Bosons with frustrated hopping on the maple-leaf lattice at fixed chemical potential: moment bootstrap

Each site of the infinite maple-leaf lattice (the 3.3.3.3.6 tiling, whose bonds form disjoint hexagons, disjoint triangles and dimers) holds any number of bosons, n = b†b. A site has 2 hexagon bonds, 2 triangle bonds and 1 dimer bond.
H = Σ_hexagon (b_i†b_j + h.c.) + Σ_triangle (b_i†b_j + h.c.) + Σ_dimer (b_i†b_j + h.c.) + 4 Σ n_i(n_i − 1) − 5 Σ n_i.
Bound e, the lowest energy per site over all particle numbers.

Bounds and proved ranges are rounded outwards (lower ends down, upper ends up). Gaps come from the rounded bounds.

For a first lower bound, dropping (b_i + b_j)†(b_i + b_j) ≥ 0 from every bond leaves 4n(n − 1) − 10n on each site. For n = 0, 1, 2, … this convex function starts 0, −10, −12, −6, 8, so e ≥ −12.

Trial states give the upper bounds −5.70 from a mean-field product with ⟨n⟩ = 1.20 to 1.32 and |⟨b⟩| = 0.83 to 0.98; −5.82 from a product of clusters of 4 sites.

The bootstrap works with the moments of a large periodic lattice's ground state, which stays a ground state when averaged over the space group, complex conjugation and the global phase. Let 1 be a neighbour of site 0 across a hexagon bond, 2 be a neighbour across a triangle bond and 3 be a neighbour across a dimer bond, and average over the choices. Then
e = −5⟨n⟩ + 4⟨b†²b²⟩ + 2⟨b₀†b₁⟩ + 2⟨b₀†b₂⟩ + ⟨b₀†b₃⟩.
Minimizing this under constraints that the ground state obeys gives a lower bound. For any operators O, the matrix ⟨O†O′⟩ is positive (positivity), and ⟨[H, O]⟩ = 0 (stationarity). As no O can lower the energy, the matrix G(O, O′) = ½⟨O†[H, O′] + O′†[H, O]⟩ is positive too (stability). For example,
G(b, b) = 5⟨n⟩ − 8⟨b†²b²⟩ − 2⟨b₀†b₁⟩ − 2⟨b₀†b₂⟩ − ⟨b₀†b₃⟩
G(b†, b†) = −5 + 11⟨n⟩ + 8⟨b†²b²⟩ + 2⟨b₀†b₁⟩ + 2⟨b₀†b₂⟩ + ⟨b₀†b₃⟩
G(n, n) = −2⟨b₀†b₁⟩ − 2⟨b₀†b₂⟩ − ⟨b₀†b₃⟩
G(b², b²) = 2⟨b†²b²⟩ − 16⟨b†³b³⟩ − 4⟨b₀†²b₀b₁⟩ − 4⟨b₀†²b₀b₂⟩ − 2⟨b₀†²b₀b₃⟩
G(b†b², b†b²) = −3⟨b†²b²⟩ − 19⟨b†³b³⟩ − 8⟨b†⁴b⁴⟩ − 4⟨b₀†²b₀b₁⟩ − 4⟨b₀†²b₀b₂⟩ − 2⟨b₀†²b₀b₃⟩ − 2⟨b₀†³b₀²b₁⟩ − 2⟨b₀†³b₀²b₂⟩ − ⟨b₀†³b₀²b₃⟩
G(b†², b†²) = −4 + 88⟨n⟩ + 94⟨b†²b²⟩ + 16⟨b†³b³⟩ + 8⟨b₀†b₁⟩ + 8⟨b₀†b₂⟩ + 4⟨b₀†b₃⟩ + 4⟨b₀†²b₀b₁⟩ + 4⟨b₀†²b₀b₂⟩ + 2⟨b₀†²b₀b₃⟩
G(b, b†b²) = −3⟨b†²b²⟩ − 8⟨b†³b³⟩ − 2⟨b₀†²b₀b₁⟩ − 2⟨b₀†²b₀b₂⟩ − ⟨b₀†²b₀b₃⟩

The first rung is positivity for the operators 1, b₀², b₀³, and b, b† and n on site 0 and its 5 neighbours. Later rungs add stationarity and stability, which grow with the moments in use, and these groups of operators with their adjoints (not counting any that the first rung has):
hops (10 operators): b_i†b_j, n_j on bonds at site 0
far (48 operators): b within three steps
cubics (52 operators): b_i, n_i b_i, n_i b_j, b_i†b_j² on the hops' bonds
pairs (21 operators): b_i², b_i b_j there
quartics (31 operators): b_i†²b_i², b_i†²b_i b_j, n_i n_j there
integers: ⟨O†(n₀ − m)(n₀ − m − 1)O′⟩ is positive, for m = 0…3 and O of degree 2 or less
Each dual certificate is checked in interval arithmetic. Its residual is controlled by a priori bounds ⟨b†ᵏbᵏ⟩ ≤ 2.3, 2.9, 2.8, 3.0, … for k = 1, 2, …, which follow from G(bᵏ, bᵏ) ≥ 0.

Each row keeps the earlier constraints. Where there was a choice, the first column shows the gap that each candidate would leave, and the best was taken. Gaps to −5.82 are relative to the size of the best trial state's hopping energy, which is 2.06.
gap if added | added | moments | largest matrix | e ≥ | gap | seconds (other candidates excluded)
– | first rung | 19 | 7 | −8.61 | 135% | 0.02
– | stationarity and stability | 42 | 7 | −8.61 | 135% | 0.03
hops 66%, far 135%, cubics 73%, pairs 135%, quartics 96%, integers 93% | hops | 113 | 17 | −7.17 | 66% | 0.04
far 66%, cubics 50%, pairs 59%, quartics 41%, integers 60% | quartics | 843 | 48 | −6.66 | 41% | 0.6
far 41%, cubics 39%, pairs 41%, integers 40% | cubics | 2227 | 48 | −6.62 | 39% | 10
far 33%, pairs 39%, integers 38% | far | 4377 | 56 | −6.51 | 33% | 56
pairs 33%, integers 33% | integers | 4377 | 56 | −6.49 | 33% | 54
– | pairs | 4377 | 56 | −6.49 | 33% | 54
The last rung has 578 stationarity equations. Its gap is 59% without stability, 43% without quartics, 42% without hops, 40% without cubics, 38% without far and still 33% without any one of integers, stationarity or pairs.

Some optimal moments of the first and last rungs follow. They are uncertified, and quantities at an optimum use their unrounded values. Extremizing a moment on the last rung, with the energy held below the best trial state's, proves a range for it. A dash marks a first-rung moment that isn't in e, or a range that wasn't calculated.
moment | first rung | last rung | proved range
⟨n⟩ | 1.47 | 1.33 | 0.99 to 1.56
⟨b†²b²⟩ | 0.68 | 0.75 | 0.11 to 1.18
⟨b₀†b₁⟩ | −1.27 | −0.82 | −1.12 to −0.10
⟨b₀†b₂⟩ | −0.733 | −0.517 | –
⟨b₀†b₃⟩ | −0.00001 | −0.158 | –
⟨n₀n₁⟩ | – | 1.694 | –
⟨b†³b³⟩ | – | 0.081 | –
At the last optimum, G(b, b†b²)² ≤ G(b, b) G(b†b², b†b²) reads 0.353² ≤ 3.47 × 1.56. The bounds leave open whether the density is exactly 1. In all, −6.49 ≤ e ≤ −5.82. Fitted to the last rung's moments, the operator A ≈ b₀ + 1.39n₀b₀ + 0.62 Σ_hexagon b_j + 0.69 Σ_triangle b_j + 0.68 Σ_dimer b_j − 0.074n₀ Σ_hexagon b_j − 0.078n₀ Σ_triangle b_j − 0.083n₀ Σ_dimer b_j + 0.26 Σ_hexagon n_j b_j + 0.32 Σ_triangle n_j b_j + 0.29 Σ_dimer n_j b_j has ⟨A†A⟩ = 0.0097 before rounding, against 1.3 for its first term alone, so its square is a nearly tight constraint.

With stationarity, stability, hops, quartics and cubics added, at other chemical potentials:
coefficient of Σ n | e ≥ | trial state's e | ⟨n⟩
−1 | −2.30 | −1.66 | 0.56 to 1.10
−3 | −4.22 | −3.56 | 0.77 to 1.32
−7 | −9.59 | −8.60 | 1.20 to 1.91
−9 | −13.05 | −11.96 | 1.46 to 2.17